Certified bond orders and charges of a star with 4 arms in the extended Hubbard model

The five sites have one orbital each, and the four bonds are 1–2, 1–3, 1–4 and 1–5. The Hamiltonian is H = −t Σ hᵢⱼ + U Σ nᵢ↑nᵢ↓ + V Σ (nᵢ − 1)(nⱼ − 1), where hᵢⱼ = Σσ (c†ᵢσ cⱼσ + h.c.) hops along a bond. Here t = 1, U = 8 and V = 3 on the bonds, so energies are in units of t.

Consider the lowest state of this finite lattice model with four electrons and total spin S = Sᶻ = 0, or the equal mixture if there are several. We bound its expectation values of six local operators X, such as h₁₂, n₁, n₂↑n₂↓ and S₁·S₂. A bond's order is ⟨hᵢⱼ⟩/2.

Bounds are rounded outwards (lower ones down, upper ones up). Ratios and percentages come from the printed numbers.

The one-electron levels are ±2 and 0 (three times), so four free electrons leave an open shell, with two in the three orbitals at 0. A numerical eigenvector of spin 0 over 100 determinants shows that the lowest singlet has ⟨H⟩ ≤ −2.9294, against −2.6650 for the best determinant found, a correlation energy of 0.2644. So that singlet's ⟨X⟩ lies between the least and greatest values over all moments that obey its ceiling on ⟨H⟩, make ⟨A†B⟩ a positive semidefinite matrix, and have ⟨A†Z⟩ = 0 for Z = Σnᵢ − 4 and the total Sᶻ and S⁺. They are also invariant under spin rotations and the 24 permutations of the sites that preserve H. A and B run over 1, cᵢσ, nᵢ, nᵢ↑nᵢ↓, cᵢ↑cᵢ↓ and the spins Sᵢ and the families below, together with adjoints, spin-rotated images and i ↔ j.

level | added | moments | ⟨H⟩ ≥ | room under the ceiling | room/correlation energy | seconds for all X
1 | nᵢ↓cᵢ↑ on the 5 sites | 22 | −3.1601 | 0.2307 | 87% | 0.5
2 | c†c and cc on all 10 pairs (the D, Q and G conditions) | 36 | −2.9366 | 0.0072 | 2.7% | 0.8
3 | Sᶻᵢcⱼ↑ + S⁻ᵢcⱼ↓ on the 4 bonds | 40 | −2.9311 | 0.0017 | 0.64% | 0.9
4 | stationarity conditions, ⟨[H, A†B]⟩ = 0, true of any eigenstate, for A and B of the form cᵢ↑ or nᵢ↓cᵢ↑ | 43 | −2.9310 | 0.0016 | 0.61% | 0.9

Each end of each interval on ⟨X⟩ has its own verified certificate.

X | level 1 | level 2 | level 3 | level 4 | symmetry-averaged trial state
h₁₂ | [0.76, 1.00] | [0.828, 0.870] | [0.8391, 0.8585] | [0.8445, 0.8526] | 0.8483
n₁ | [0.58, 1.20] | [0.817, 0.931] | [0.8480, 0.9016] | [0.8672, 0.8847] | 0.8746
n₂ | [0.700, 0.854] | [0.767, 0.796] | [0.7746, 0.7880] | [0.7788, 0.7832] | 0.7813
n₁↑n₁↓ | [0.01, 0.35] | [0.124, 0.179] | [0.1403, 0.1658] | [0.1473, 0.1587] | 0.1532
n₂↑n₂↓ | [0.000, 0.022] | [0.003, 0.008] | [0.0041, 0.0060] | [0.0047, 0.0052] | 0.0049
S₁·S₂ | [−0.141, −0.070] | [−0.114, −0.100] | [−0.1098, −0.1036] | [−0.1097, −0.1037] | −0.1065

A worse trial state raises the ceiling. At level 3 the interval for h₁₂ then grows like this:

ceiling raised by | room | interval | width/√room
0 | 0.0017 | [0.8391, 0.8585] | 0.47
0.002 | 0.0037 | [0.8340, 0.8631] | 0.48
0.005 | 0.0067 | [0.8286, 0.8679] | 0.48
0.02 | 0.0217 | [0.8110, 0.8821] | 0.48

From the first row to the third, the width goes as the room to the power 0.51, near the ½ expected if the least energy at fixed ⟨X⟩ is quadratic in ⟨X⟩.